Casimir bounds for Cu₅ as a cubane with a dangling site

All 5 sites are Cu²⁺ (s = 1/2). H = Σ J Sᵢ·Sⱼ over 7 bonds (model values, cm⁻¹):
J = 60 on 1–4, 2–4, 3–4
J = 40 on 1–2, 1–3, 2–3, 4–5
Bound E₀, the lowest of its 32 energies, by splitting H into solvable pieces.

Bounds are rounded outwards (lower ones down, upper ones up). Gaps, the slack and its shares come from the printed numbers.

If H is a sum of pieces, E₀ is at least the sum of their lowest eigenvalues. S(A) sums the spins on the sites A, so S(A)² = Σ s(s+1) + 2Σ Sᵢ·Sⱼ. Two such spins of sizes a and b, coupled to c (written a ⊗ b → c), have S(A)·S(B) = [c(c+1) − a(a+1) − b(b+1)]/2. Images are under the 6 symmetries generated by (2 3) and (1 2).

Minimizing each bond, E₀ ≥ −4×40×(1/2)×(1/2 + 1) − 3×60×(1/2)×(1/2 + 1) = −255. That would need S₄·S(1,2,3,5) = −4×0.75 = −3, below its minimum −1.5.

A star is a site with some of its neighbours. A linear program shares the couplings among stars:
  40 S₄·S(1,2,3,5) ≥ −40×(1/2)×(2 + 1) = −60
  20 S₁·S(2,3,4) ≥ −20×(1/2)×(3/2 + 1) = −25; likewise S₂·S(1,3,4) and S₃·S(1,2,4)
Pairs in several pieces get their full J: 2×20 = 40 on 1–2; 40 + 20 = 60 on 1–4 (and pairs equivalent by symmetry). So E₀ ≥ −60 − 3×25 = −135. No weights do better: ⟨Sᵢ·Sⱼ⟩ = −5/12 on 1–2, 1–3, 1–4, 2–3, 2–4, 3–4; −0.25 on 4–5 obeys all such inequalities at this energy. But it makes S(1,2,3,4)² = 3 + 2×(−6×5/12) = −2, below its minimum 0.

Adding triangles and tetrahedra:
  20 S(1,2,3,4)² ≥ 0
  10 S₄·S(1,2,5) ≥ −10×(1/2)×(3/2 + 1) = −12.5; likewise S₄·S(1,3,5) and S₄·S(2,3,5)
  10 S₄·S₅ ≥ −10×(1/2)×(1/2 + 1) = −7.5
Pairs in several pieces get their full J: 40 + 2×10 = 60 on 1–4; 4×10 = 40 on 4–5 (and pairs equivalent by symmetry). Subtract the squares' s(s+1) terms, 80×0.75 = 60. So E₀ ≥ −3×12.5 − 7.5 − 60 = −105. Bicliques such as S(1,2)·S(3,4) gain nothing.

S(A)², S(B)² and S(A)·S(B) commute, so mixed pieces are solvable too, bonded or not:
  40 S₄·S(1,2,3,5) + 5 S(1,2,3,5)² is least at 1/2 ⊗ 2 → 3/2: 40×(−1.5) + 5×6 = −30
  −10 S₅·S(1,2,3) + 10 S(1,2,3)² is least at 1/2 ⊗ 1/2 → 1: −10×0.25 + 10×0.75 = 5
  5 S(1,2,4)² ≥ 5×(1/2)×(3/2) = 3.75; likewise S(1,3,4)² and S(2,3,4)²
Pairs in several pieces get their full J: 20 + 2×10 = 40 on 1–2; 40 + 2×10 = 60 on 1–4; 10 − 10 = 0 on 1–5 (and pairs equivalent by symmetry). Subtract the squares' s(s+1) terms, 95×0.75 = 71.25. So E₀ ≥ −30 + 5 + 3×3.75 − 71.25 = −85.

Any state's mean energy bounds E₀ from above. A collinear state with 2, 4 down frustrates 1–3, 2–4 and gives −2×15 − 3×10 + 10 + 15 = −35. In a coupled state Sᵢ acts as gᵢS(A) (projection theorem), with g = 1 at first. Joining A to B adds the energy K times the product S(A)·S(B), where K = Σ J gᵢgⱼ over the bonds between them:
  Align S(3,5) to 1: g = 1/2.
  S₁ with S₂, 1/2 ⊗ 1/2 → 0: product (0 − 0.75 − 0.75)/2 = −0.75, K = 40, energy −30.
  S(3,5) with S₄, 1 ⊗ 1/2 → 1/2: product (0.75 − 2 − 0.75)/2 = −1, K = 60×(1/2) + 40×(1/2) = 50, energy −50.
So E₀ ≤ −30 − 50 = −80, with S = 1/2 carried by S(3,4,5).

method | certified E₀ | relative gap to −81.4575
7 bonds | ≥ −255.000 | 213%
+ 23 stars | ≥ −135.000 | 66%
+ 5 triangles and tetrahedra | ≥ −105.000 | 29%
+ 3 bicliques | ≥ −105.000 | 29%
5 pieces as above | ≥ −85.000 | 4.3%
SDP, ⟨O†O⟩ ≥ 0 for O linear in the spins (4 moments, <0.1 s) | ≥ −108.751 | 34%
SDP, O quadratic (8 moments, <0.1 s) | ≥ −81.4576 | <0.001%
collinear | ≤ −35.000 | 57%
coupled | ≤ −80.000 | 1.8%
diagonalization (blocks ≤ 5, <0.1 s) | −81.4576 to −81.4575 | 0

Uncertified ⟨Sᵢ·Sⱼ⟩, averaged over images, in one of the degenerate ground states (coupled state in brackets): −0.250 (−0.250) on 1–2, −0.209 (−0.167) on 1–4, −0.344 (−0.500) on 4–5. The last split's slack, −81.4575 + 85 = 3.5425, divides among its pieces by how far their means in that state (from unrounded correlations) exceed their minima:
piece | mean | minimum | share with images
5 S(1,2,4)² | 4.564 | 3.75 | 69%
40 S₄·S(1,2,3,5) + 5 S(1,2,3,5)² | −29.17 | −30 | 23%
−10 S₅·S(1,2,3) + 10 S(1,2,3)² | 5.28 | 5 | 8%

Diagonalization finds S = 1/2 for the ground state. It puts other total spins, led by 3/2, above −53.310, so at least 28.1475 cm⁻¹ higher.